Ground-state bootstrap of three planar rotors with gear-like coupling

The angles φⱼ have period 2π, and nⱼ = −i ∂/∂φⱼ has no cut-off. H = 2n₁² + n₂² + n₃² + V, with
  V = 2 cos 2φ₃ − 3 cos(2φ₁ + φ₂) − 3 cos(2φ₁ + φ₃).
Bound the ground energy E₀ on both sides.

Bounds are rounded outwards (lower ones down, upper ones up). Gaps and growth factors come from the printed numbers.

The ground state is invariant under φ₁ → φ₁ + π and (φ₁, φ₂, φ₃) → (−φ₁, −φ₂, −φ₃). For an angle θ, write i[H, θ] = 2κm with [θ, m] = i, and V′ = i[m, V]. The stationarity of m sin tθ is the recursion 2κt⟨m cos tθ m⟩ = ⟨V′ sin tθ⟩ − ½κt³⟨cos tθ⟩. For instance, at t = 1:
  θ = 2φ₁ + φ₂: κ = 9, m = (4n₁ + n₂)/9, V′ = (9 sin(2φ₁ + φ₂) + 8 sin(2φ₁ + φ₃))/3
    ⟨m cos θ m⟩ = (9 + 8⟨cos(φ₂ − φ₃)⟩ − 27⟨cos(2φ₁ + φ₂)⟩ − 9⟨cos(4φ₁ + 2φ₂)⟩ − 8⟨cos(4φ₁ + φ₂ + φ₃)⟩)/108
  θ = 2φ₁ + φ₃: κ = 9, m = (4n₁ + n₃)/9, V′ = (−4 sin 2φ₃ + 24 sin(2φ₁ + φ₂) + 27 sin(2φ₁ + φ₃))/9
    ⟨m cos θ m⟩ = (27 + 24⟨cos(φ₂ − φ₃)⟩ − 81⟨cos(2φ₁ + φ₃)⟩ − 4⟨cos(2φ₁ − φ₃)⟩ + 4⟨cos(2φ₁ + 3φ₃)⟩ − 24⟨cos(4φ₁ + φ₂ + φ₃)⟩ − 27⟨cos(4φ₁ + 2φ₃)⟩)/324
  θ = 2φ₃: κ = 4, m = 0.5n₃, V′ = −2 sin 2φ₃ + 1.5 sin(2φ₁ + φ₃)
    ⟨m cos θ m⟩ = (−4 − 8⟨cos 2φ₃⟩ + 3⟨cos(2φ₁ − φ₃)⟩ + 4⟨cos 4φ₃⟩ − 3⟨cos(2φ₁ + 3φ₃)⟩)/32

For a real periodic F, H is the local energy ε = (H exp F)/exp F plus a positive form in the operators ∂ⱼ − ∂ⱼF. Take
  F = −0.31 cos 2φ₃ + 0.24 cos(2φ₁ + φ₂) + 0.21 cos(2φ₁ + φ₃)
  ∂₁F = −0.48 sin(2φ₁ + φ₂) − 0.42 sin(2φ₁ + φ₃)
  ∂₂F = −0.24 sin(2φ₁ + φ₂)
  ∂₃F = 0.62 sin 2φ₃ − 0.21 sin(2φ₁ + φ₃)
  ε = −0.64985 − 0.4032 cos(φ₂ − φ₃) + 0.76 cos 2φ₃ − 0.84 cos(2φ₁ + φ₂) − 1.11 cos(2φ₁ + φ₃) + 0.1302 cos(2φ₁ − φ₃) + 0.1922 cos 4φ₃ − 0.1302 cos(2φ₁ + 3φ₃) + 0.2592 cos(4φ₁ + 2φ₂) + 0.4032 cos(4φ₁ + φ₂ + φ₃) + 0.19845 cos(4φ₁ + 2φ₃)
A sum of squares proves ε ≥ −3.2, so E₀ ≥ −3.2. With more harmonics,
  F = 0.14 cos(φ₂ − φ₃) − 0.33 cos 2φ₃ + 0.31 cos(2φ₁ + φ₂) + 0.22 cos(2φ₁ + φ₃) − 0.01 cos(4φ₁ + 2φ₂) − 0.01 cos(4φ₁ + φ₂ + φ₃)
  ε = −0.89115 + 0.0924 cos(φ₂ + φ₃) − 0.269 cos(φ₂ − φ₃) + 0.68 cos 2φ₃ − 0.1476 cos(2φ₁ + φ₂) − 1.0107 cos(2φ₁ + φ₃) + 0.1452 cos(2φ₁ − φ₃) + 0.0196 cos(2φ₂ − 2φ₃) − 0.0924 cos(φ₂ − 3φ₃) + 0.2178 cos 4φ₃ + 0.0786 cos(2φ₁ + 2φ₂ − φ₃) − 0.1452 cos(2φ₁ + 3φ₃) + 0.0308 cos(2φ₁ − φ₂ + 2φ₃) + 0.07245 cos(4φ₁ + 2φ₂) + 0.2084 cos(4φ₁ + φ₂ + φ₃) − 0.0066 cos(4φ₁ + φ₂ − φ₃) + 0.2178 cos(4φ₁ + 2φ₃) − 0.0028 cos(4φ₁ + 3φ₂ − φ₃) + 0.0066 cos(4φ₁ + φ₂ + 3φ₃) − 0.0558 cos(6φ₁ + 3φ₂) − 0.0879 cos(6φ₁ + 2φ₂ + φ₃) − 0.0374 cos(6φ₁ + φ₂ + 2φ₃) + 0.0018 cos(8φ₁ + 4φ₂) + 0.0034 cos(8φ₁ + 3φ₂ + φ₃) + 0.0017 cos(8φ₁ + 2φ₂ + 2φ₃)
Now ε ≥ −2.54, so E₀ ≥ −2.54.

At level L, an operator O combines products of up to L of V's exponentials, and of up to L − 1 with one nⱼ. Every state has ⟨O†O⟩ ≥ 0, and the ground state is stationary and has ⟨O†[H, O]⟩ ≥ 0 too. The least and greatest ⟨H⟩ that they allow bound E₀, by exactly checked semidefinite duals. The gap is from the lower bound to the best trial energy, relative to the energy gained from V, −E₀ ≈ 1.59.

L | operators | lower, from ⟨O†O⟩ alone | lower | upper | gap | seconds
1 | 10 | −2.68 | −2.12 | none | 0.34 | 0.1
2 | 46 | −1.72 | −1.633 | 30.03 | 0.030 | 2

Trial states give E₀ ≤ −1.15 (a product state) and E₀ ≤ −1.586 (all |nⱼ| ≤ 9). With constraints left out at level 2:

restriction | lower | distance from the best trial energy grows by
only multiples of one term's angle | −1.70 | ×2.4
⟨O†[H, O]⟩ ≥ 0 only at level 1, stationarity kept | −1.685 | ×2.1
no product of two exponentials | −1.77 | ×3.9
no new operator uses 2φ₁ + φ₂ | −1.81 | ×4.8
no new operator uses 2φ₁ + φ₃ | −1.81 | ×4.8

The constraints bound other means too. The last two columns are uncertified.

mean of | certified at level 2, with ⟨H⟩ ≤ the trial energy | an optimum of ⟨O†O⟩ ≥ 0 at level 1 | product state
cos(2φ₁ + φ₂) | [0.34, 0.46] | 0.51 | 0.31
cos(2φ₁ + φ₃) | [0.35, 0.46] | 0.52 | 0.39
cos 2φ₃ | [−0.53, −0.38] | −0.54 | −0.55
n₁² | [0.40, 0.64] | 0.45 | 0.47
n₁n₂ | [0.087, 0.162] | 0.097 | 0 within 10⁻⁴
n₃² | [0.43, 0.74] | 0.45 | 0.80